Sums of squares for the gap of a 5-state chain with a matrix-product ground state

On an infinite chain with the states |0⟩, |1⟩, |2⟩, |3⟩, |4⟩, Ω has amplitudes ⋯A(s₁)A(s₂)⋯, where
A(0) = [[0,1,0], [1,0,−1], [0,0,0]]
A(1) = [[0,0,1], [0,1,0], [1,0,0]]
A(2) = [[0,0,0], [1,0,−1], [0,−1,0]]
A(3) = [[0,1,0], [0,0,1], [0,1,0]]
A(4) = [[0,1,0], [−1,0,0], [0,0,0]]
In H = Σhᵢ, each h projects 2 adjacent sites on the kernel of their density matrix in Ω. Bound the bulk gap Δ.

All bounds are rounded outwards (lower ones down, upper ones up). The percentage after “at least” comes from the printed bounds, and is rounded down.

The entries of A(s₁)A(s₂) give the 2-site states that occur in Ω:
(1,1): |00⟩ + |02⟩ − |04⟩ + |11⟩ + |30⟩ + |32⟩ − |34⟩ + |40⟩ + |42⟩ − |44⟩
(1,2): |01⟩ − |12⟩ + |13⟩ + |31⟩ + |41⟩
(1,3): −|00⟩ − |02⟩ + |03⟩ − |30⟩ − |32⟩ + |33⟩ − |40⟩ − |42⟩ + |43⟩
(2,1): −|01⟩ + |10⟩ + |12⟩ − |14⟩ − |21⟩ + |31⟩
(2,2): |00⟩ + |02⟩ + |04⟩ + |11⟩ + |20⟩ + |22⟩ + |24⟩ − |32⟩ + |33⟩ − |40⟩ − |43⟩ − |44⟩
(2,3): |01⟩ − |10⟩ − |12⟩ + |13⟩ + |21⟩ − |41⟩
(3,1): −|20⟩ − |22⟩ + |24⟩ + |30⟩ + |32⟩ − |34⟩
(3,2): |10⟩ + |13⟩ + |14⟩ − |21⟩ + |31⟩
(3,3): |11⟩ + |20⟩ + |22⟩ − |23⟩ − |30⟩ − |32⟩ + |33⟩
They span 9 of 25 dimensions. Products of length 2 span all 3×3 matrices and 3 sites have exactly 9 zero-energy states. So on any longer stretch those differ only by their end indices, and Ω is the infinite chain's only one. The range of h, split into the parts P that it does not mix, is the orthogonal complement, spanned by these vectors:
P₁: |00⟩ − |02⟩; |20⟩ − |22⟩; |00⟩ + |03⟩ + |44⟩; |00⟩ − |20⟩ − |30⟩; |03⟩ + |04⟩ + |40⟩; |04⟩ − |24⟩ − |34⟩; |04⟩ + |42⟩ + |43⟩; |11⟩ − |20⟩ + |34⟩; |11⟩ + |23⟩ + |44⟩; |20⟩ + |32⟩ − |42⟩; |32⟩ + |33⟩ + |34⟩; |00⟩ − |03⟩ − |42⟩ + |43⟩
P₂: |01⟩ + |12⟩; |10⟩ + |21⟩; |01⟩ + |10⟩ − |12⟩ − 2|13⟩ + |31⟩ − |41⟩; |01⟩ + |10⟩ + |13⟩ − |14⟩ − |21⟩ − 2|31⟩

The transfer map E(X) = ΣA(s)XA(s)ᵀ is [[0,0,3,0,1], [0,0,1,1,0], [3,−2,1,−2,3], [0,1,1,0,0], [1,0,2,0,0]] on X₁₁,X₁₃,X₂₂,X₃₁,X₃₃ and [[0,0,0,1], [0,0,1,0], [−1,1,0,2], [1,−1,2,0]] on X₁₂,X₂₁,X₂₃,X₃₂. From (x + 1)²x(x − 1)(x − 2)(x² + 2x − 2)(x² − 2x − 10) = 0 its top eigenvalue is λ = 1 + √11, with left eigenvector L = [[1,0,−0.6667], [0,1.106,0], [−0.6667,0,1]] and right R = [[1,0,0.3556], [0,1.179,0], [0.3556,0,0.7782]]. The next in modulus is −2.732, so the correlation length is 2.19.

One site has density matrix [[0.2095,0,0.1746,−0.0066,0.0415], [0,0.2317,0,0,0], [0.1746,0,0.2095,−0.0764,0.0066], [−0.0066,0,−0.0764,0.1463,0], [0.0415,0,0.0066,0,0.2030]]. A single mode Σₓe^(ikx)(Oₓ − ⟨O⟩)Ω is orthogonal to Ω, so Δ is at most its energy f/S, where f and S are the Fourier sums over all x of ⟨O₀†HOₓ⟩ and of the connected Cₓ = ⟨O₀†Oₓ⟩. Cₓ and S come from unrounded values. The 9 best distinct bounds from the |s⟩⟨t|, with k the best multiple of π/2 or π/3 for each O:
O | ⟨O⟩ | C₀, C₁, C₂ | f | k | S | Δ ≤
|0⟩⟨1| | 0 | 0.232, −0.0405, 0.0256 | 0.302 − 0.0164 cos k | π | 0.452 | 0.705
|1⟩⟨0| | 0 | 0.210, −0.0405, 0.0256 | 0.1914 + 0.02648 cos k | π | 0.4302 | 0.384
|1⟩⟨2| | 0 | 0.210, −0.0405, 0.0291 | 0.1914 + 0.02793 cos k | π | 0.4441 | 0.369
|1⟩⟨3| | 0 | 0.146, 0.0243, 0.0140 | 0.1353 + 0.0007044 cos k | 0 | 0.2410 | 0.565
|1⟩⟨4| | 0 | 0.203, −0.00809, 0.00305 | 0.1770 − 0.03919 cos k | 0 | 0.1928 | 0.715
|2⟩⟨1| | 0 | 0.232, −0.0405, 0.0291 | 0.295 + 0.000646 cos k | π | 0.466 | 0.632
|4⟩⟨0| | 0.0415 | 0.208, −0.0418, 0.0189 | 0.1824 − 0.01013 cos k | π | 0.3722 | 0.518
|4⟩⟨1| | 0 | 0.232, −0.00809, 0.00305 | 0.2040 − 0.03933 cos k | 0 | 0.2215 | 0.744
|4⟩⟨2| | 0.00657 | 0.210, −0.00888, 0.00598 | 0.17283 + 0.023076 cos k | π | 0.26458 | 0.567
Optimizing a plane wave of one tensor B that replaces the A's on 1, 2, 3 sites (36, 180, 900 parameters, 7 s) gives Δ ≤ 0.0470, 0.0427, 0.0422 at k = π.

Lower bounds. Let εₘ be the least nonzero level of m consecutive terms with open ends. Terms more than 1 apart commute, so their products are ≥ 0, and ‖h‖ ≤ 1. Squaring the block and adding its translates, as Knabe did, then gives Δ ≥ (mεₘ − 1)/(m − 1), which no length below makes positive. More flexibly, a semidefinite program makes Σᵢⱼhᵢhⱼ/(m − |i − j|) − γΣhᵢ/m + Y⊗1 − 1⊗Y ≥ 0 on the block, where Y acts on the excited states of m − 1 terms, within each class of strings that they connect. Over all translates Y cancels and only distant products are missing, so H² ≥ γH and Δ ≥ γ.
m | largest matrix | εₘ ≥ | unknowns in Y | γ | seconds
2 | 76 | 0.0535 | 88 | fails (≈ −0.70) | 0.1
3 | 353 | 0.0719 | 3618 | fails (≈ −0.0091) | 18

So Δ ≤ 0.0422, and none of these lower bounds is positive. The level ε₃ exceeds Δ by at least 70%. A ring of 6 sites has gap 0.0427 (uncertified), but these bounds are for the infinite chain.